Three bosons on a ring with a barrier

Three bosons (ħ = m = 1) move in the continuum on a ring of circumference 16, with −8 ≤ x ≤ 8, in the potential v(x) = 2χ[−0.5, 0.5], where χ is 1 on its interval and 0 elsewhere. They have the softened dipolar repulsion w(r) = 1/(r² + 1)^(3/2) along the chord r = (16/π)|sin(πΔx/16)|. E is the lowest level without flux. What does a flux Φ of half a quantum do?

Bounds, including those on w and one-particle levels, are rounded outwards (lower ones down, upper ones up). Gaps come from the printed numbers.

The lowest one-particle levels are:
Φ | orbital | free wavenumber | energy to first order in v | certified at least
0 | 1 | 0 | 0 + 0.125 | 0.018
0 | 2, 3 | ±(1/8)π | 0.077 + 0.125 ± 0.122 | 0.079, 0.166
0 | 4, 5 | ±(1/4)π | 0.308 + 0.125 ± 0.113 | 0.317, 0.460
½ | 1, 2 | ±(1/16)π | 0.019 + 0.125 ± 0.124 | 0.019, 0.074
Dropping w gives E ≥ 3 × 0.018 = 0.054, and w ≥ w(16/π) ≥ 0.007 for each of three pairs raises that to 0.075.

A preliminary trial state gives E ≤ 0.3. Bazley's inequality w ≥ P[P(w + c)⁻¹P]⁻¹P − c holds for any projection P and shift c > 0. If P keeps the orbital products with energy under the cutoff 0.3 + 3c, all others stay at or above 0.3, and a finite matrix gives the bound. Projected singly, the pairs in the orbitals (1,1,1), even or odd under exchange, would trade means for harmonic means:
pair | number | ⟨w⟩ | 1/⟨1/(w + 0.1)⟩ − 0.1
(1,1) even | 3 | 0.180 | 0.064
First order is about 0.054 + 3 × 0.180 ≈ 0.594. The cutoff 0.6 keeps 17 states and gives 0.260. The best trial state's main configurations in the first eight orbitals have these uncertified weights.
orbitals | energy | in that matrix's lowest state | in the best trial state
(1,1,1) | 3 × 0.018 = 0.054 | 0.6605 | 0.4874
(1,2,2) | 0.018 + 2 × 0.079 = 0.176 | 0.1620 | 0.2010
(1,1,3) | 2 × 0.018 + 0.166 = 0.202 | 0.1481 | 0.1857
(2,3,4) | 0.079 + 0.166 + 0.317 = 0.562 | 0.0081 | 0.0250
(3,3,3) | 3 × 0.166 = 0.498 | 0.0064 | 0.0238
(2,2,5) | 2 × 0.079 + 0.460 = 0.618 | left out | 0.0167
(2,2,3) | 2 × 0.079 + 0.166 = 0.324 | 0.0047 | 0.0117
all others | – | 0.0102 | 0.0487

Rayleigh–Ritz gives upper bounds, and gaps are relative to w's effect, 0.244.
c | cutoff | states | lower | upper | gap | time
0.1 | 0.6 | 17 | 0.260 | 0.339 | 32% | 30 ms
0.3 | 1.2 | 48 | 0.288 | 0.303 | 6.1% | 30 ms
0.7 | 2.4 | 135 | 0.2960 | 0.2988 | 1.1% | 50 ms
1.5 | 4.8 | 378 | 0.29770 | 0.29814 | 0.18% | 0.099 s
3 | 9.3 | 1004 | 0.297978 | 0.298031 | 0.022% | 0.82 s
At the fixed cutoff 4.8, c = 0.075 gives 0.29589, c = 0.75 gives 0.29742, c = 1.5 gives 0.29770 and c = 1.65 gives only the omitted states' 4.8 − 3 × 1.65 = −0.15. Altogether 0.297978 ≤ E ≤ 0.298031.

The same method encloses the other state.
state | bound without w | main orbitals and weight | lower | upper | minus E
lowest level at Φ = ½ | 0.057 | (1,1,1), 44% | 0.306417 | 0.306463 | [0.008386, 0.008485]
The flux raises the ground state by between 0.008386 and 0.008485.

Other repulsions give:
w | ground state at Φ = 0 | at Φ = ½ | shift
0.1/(r² + 1)^(3/2) | [0.10273, 0.10277] | [0.10826, 0.10830] | [0.00549, 0.00557]
0.25/(r² + 1)^(3/2) | [0.15536, 0.15546] | [0.16242, 0.16253] | [0.00696, 0.00717]
0.5/(r² + 1)^(3/2) | [0.21765, 0.21782] | [0.22584, 0.22602] | [0.00802, 0.00837]
1.5/(r² + 1)^(3/2) | [0.35162, 0.35174] | [0.35968, 0.35979] | [0.00794, 0.00817]